Entropy of a four-colour plaquette model on the square lattice

Each site of the infinite square lattice has one of the colours a, b, c, d. Counting the distinct colours in it, each 2×2 block has Boltzmann weight 1 with one colour or three colours; and is otherwise forbidden. Bound κ = lim Z^(1/N), where Z sums these weights on a rectangle of N sites with free boundaries. The entropy per site is ln κ.

Bounds are rounded outwards (lower ones down, upper ones up). Gaps and percentages come from the printed numbers.

Let λₙ and μₙ be the growth factors of Z per row on an open strip and on a cylinder, with rows of n sites. Building Z column by column instead uses a matrix S that is symmetric, because the weights are mirror symmetric. Rayleigh's principle for S, with half of a strip as trial vector, gives κ^(n−m) ≥ λₙ/λₘ for odd m < n, and tr Sⁿ gives κⁿ ≤ μₙ for even n (Calkin–Wilf).

Each growth factor is the top eigenvalue of a transfer matrix T. Rows equivalent under spatial symmetry or any permutation of the states form one class. Entry (i, j) sums the weights of all rows of class j that can follow one of class i. Rows that are forbidden, or that nothing can follow, are left out.

Strip of 1, on a alone: λ₁ = 4.
Strip of 2, on aa, ab: T = [1 6; 2 8], so λ₂ = (9 + √97)/2 ≈ 9.4244. Closing it changes nothing, so μ₂ = λ₂.
Strip of 3, on aaa, aab, aba, abc: T = [1 0 6 6; 0 6 4 8; 2 8 8 8; 1 8 4 12] has the characteristic factor x³ − 29x² + 154x − 192, so λ₃ ≈ 22.548.
Cylinder of 3, on aaa, aab, abc: T = [1 0 6; 0 6 4; 1 6 8] has the characteristic factor x² − 12x − 4, so μ₃ = 6 + 2√10 ≈ 12.325.
Strip of 4, on aaaa, aaab, aaba, aabb, aabc, abab, abac, abba, abbc, abca, abcd: T = [1 0 0 0 0 6 12 0 0 6 0; 0 2 4 0 4 4 12 0 0 4 4; 0 4 4 2 4 4 12 2 6 4 4; 0 0 4 0 4 0 8 2 6 4 4; 0 2 2 1 8 2 10 3 5 6 6; 2 8 8 0 8 8 16 4 4 0 8; 1 6 6 2 10 4 16 2 6 8 4; 0 0 4 2 12 4 8 2 2 4 8; 0 0 6 3 10 2 12 1 3 6 4; 1 4 4 2 12 0 16 2 6 8 8; 0 4 4 2 12 4 8 4 4 8 12] maps (22, 28, 35, 25, 35, 50, 49, 36, 36, 48, 48) to (1198, 1508, 1902, 1344, 1885, 2684, 2648, 1922, 1947, 2584, 2562), so 2562/48 ≤ λ₄ ≤ 1198/22. Numerically, λ₄ ≈ 53.864.
Cylinder of 4, on aaaa, aaab, aabb, aabc, abab, abac, abcd: T = [1 0 0 0 6 12 0; 0 6 0 4 4 10 2; 0 0 2 12 0 4 4; 0 2 3 14 0 8 4; 2 16 0 0 8 16 8; 1 10 2 16 4 12 0; 0 4 4 16 4 0 12] maps (20, 23, 16, 23, 44, 35, 30) to (704, 816, 568, 816, 1560, 1246, 1060), so 704/20 ≤ μ₄ ≤ 1246/35. Numerically, μ₄ ≈ 35.495.

Each eigenvalue lies between a Rayleigh quotient and the largest ratio (Tv)ᵢ/vᵢ of a positive vector (Collatz–Wielandt), and what follows uses those enclosures unrounded, or the exact values. The table takes the best m, and gives the least gap so far in ln κ over the entropy, Δ ≈ 0.871 per site. The time at n = 5 includes finding μ₅.
n | m | κ ≥ | κ ≤ | gap/Δ | time
2 | 1 | 2.3561 | 3.0700 | 30% | <0.01 s
3 | 1 | 2.3742 | – | 30% | <0.01 s
4 | 3 | 2.3889 | 2.4409 | 2.5% | <0.01 s
5 | 3 | 2.3891 | – | 2.5% | 0.01 s
6 | 5 | 2.3893 | 2.3942 | 0.24% | 0.04 s
7 | 5 | 2.3893 | – | 0.24% | 0.04 s
8 | 7 | 2.38933 | 2.38990 | 0.027% | 0.9 s
9 | 7 | 2.38933 | – | 0.027% | 1 s

Parity matters here: λ₃/λ₂ = 2.3925 exceeds κ and μ₃^(1/3) = 2.310 is below κ.

Altogether 2.38933 ≤ κ ≤ 2.38990, so 0.87101 ≤ ln κ ≤ 0.87126. Averaging each interaction independently, like Pauling, gives κ ≈ 4 × 37/64 = 2.3125, whose logarithm lies 3.8% of Δ below the lower bound.